Nucleation of superconductivity in a film in a stepped magnetic field

The linearized Ginzburg–Landau operator H = −∂²/∂x² + (−i∂/∂y − A(x))² acts in the continuum strip, with ∂ψ/∂x = 0 at x = 0 and ∂ψ/∂x = 0 at x = 2.5. The field B = A′ is 1 for 0 < x < 0.5, 0.5 for 0.5 < x < 1.5 and 0 for 1.5 < x < 2.5, and A(0) = 0. Enclose E, the bottom of the spectrum.

Bounds are rounded outwards (lower ones down, upper ones up), and the least values of G and the parabolas' minima are rounded down. Gaps come from the printed numbers.

Here A = x, ½x + 0.25 and 1 in turn. For ψ = e^(iky)f(x), the potential for f is (A − k)², with lowest level E(k).

From above, take f = 1 on 0 < x < 2.5. It has ∫f′² = 0.
x | ∫f² | ∫Af² | ∫A²f²
0 to 0.5 | 1/2 | 1/8 | 1/24
0.5 to 1.5 | 1 | 3/4 | 7/12
1.5 to 2.5 | 1 | 1 | 1
The best k is ⟨A⟩ ≈ 0.7500, with energy 0 + 0.6500 − 0.5625, so E ≤ 0.088.

At k = 0.8, for any continuous F, expanding ∫(f′ + Ff)² ≥ 0 bounds E(k) by the least of G = F′ − F² + (A − 0.8)².
x | F | G | least
0 to 0.25 | −0.24x | 0.4 − 1.6x + 0.9424x² | 0.058
0.25 to 0.5 | −0.05 − 0.04x | 0.5975 − 1.604x + 0.9984x² | 0.045
0.5 to 0.75 | −0.09 + 0.04x | 0.3344 − 0.5428x + 0.2484x² | 0.067
0.75 to 1 | −0.09 + 0.04x | 0.3344 − 0.5428x + 0.2484x² | 0.040
1 to 1.25 | −0.13 + 0.08x | 0.3656 − 0.5292x + 0.2436x² | 0.078
1.25 to 1.5 | −0.08 + 0.04x | 0.3361 − 0.5436x + 0.2484x² | 0.044
1.5 to 1.75 | −0.08 + 0.04x | 0.0736 + 0.0064x − 0.0016x² | 0.079
1.75 to 2 | −0.08 + 0.04x | 0.0736 + 0.0064x − 0.0016x² | 0.079
2 to 2.25 | 0 | 0.04 | 0.040
2.25 to 2.5 | 0 | 0.04 | 0.040
The boundary terms have the right sign, as F(0) = 0 ≥ 0 and F(2.5) = 0 ≤ 0, so E(0.8) ≥ 0.040, against an uncertified estimate of 0.085.

A ranges from 0 to 1, and beyond those k the potential only rises. In between, E(k) − k² is a minimum of functions linear in k, so it's concave and lies above its chords. Fine step potentials bound E(k) at each node:
k | E(k) ≥ | parabola below E back to the last node (rounded) | its minimum
0 | 0.568 | – | –
0.7 | 0.088 | k² − 1.3857k + 0.5680 | 0.087 at 0.69
0.79 | 0.084 | k² − 1.5344k + 0.6721 | 0.083 at 0.767
1 | 0.127 | k² − 1.5852k + 0.7122 | 0.083 at 0.79
The weakest stretch, 0.7 to 0.79, gives E ≥ 0.083.

Finite elements at k = 0.773 give E ≤ 0.084559. Adding nodes where the bound is weakest, with each E(k) bounded to five places:
nodes | weakest k | lower | gap/max abs(B) | seconds
2 | 0.72 | 0.049 | 0.036 | 0.06
4 | 0.77 | 0.08429 | 2.7e-4 | 0.09
5 | 0.77 | 0.084524 | 3.5e-5 | 0.1
With 5 nodes, the parabolas stay above the unrounded upper bound outside [0.7, 0.79], so any minimizing k lies there.

At k = 0.773, ⟨x⟩ ≈ 1.30, ⟨(A − k)²⟩ ≈ 0.0813 and E″ ≈ 1.7, and the regions hold 0.17475, 0.39670 and 0.42855 of the state (uncertified).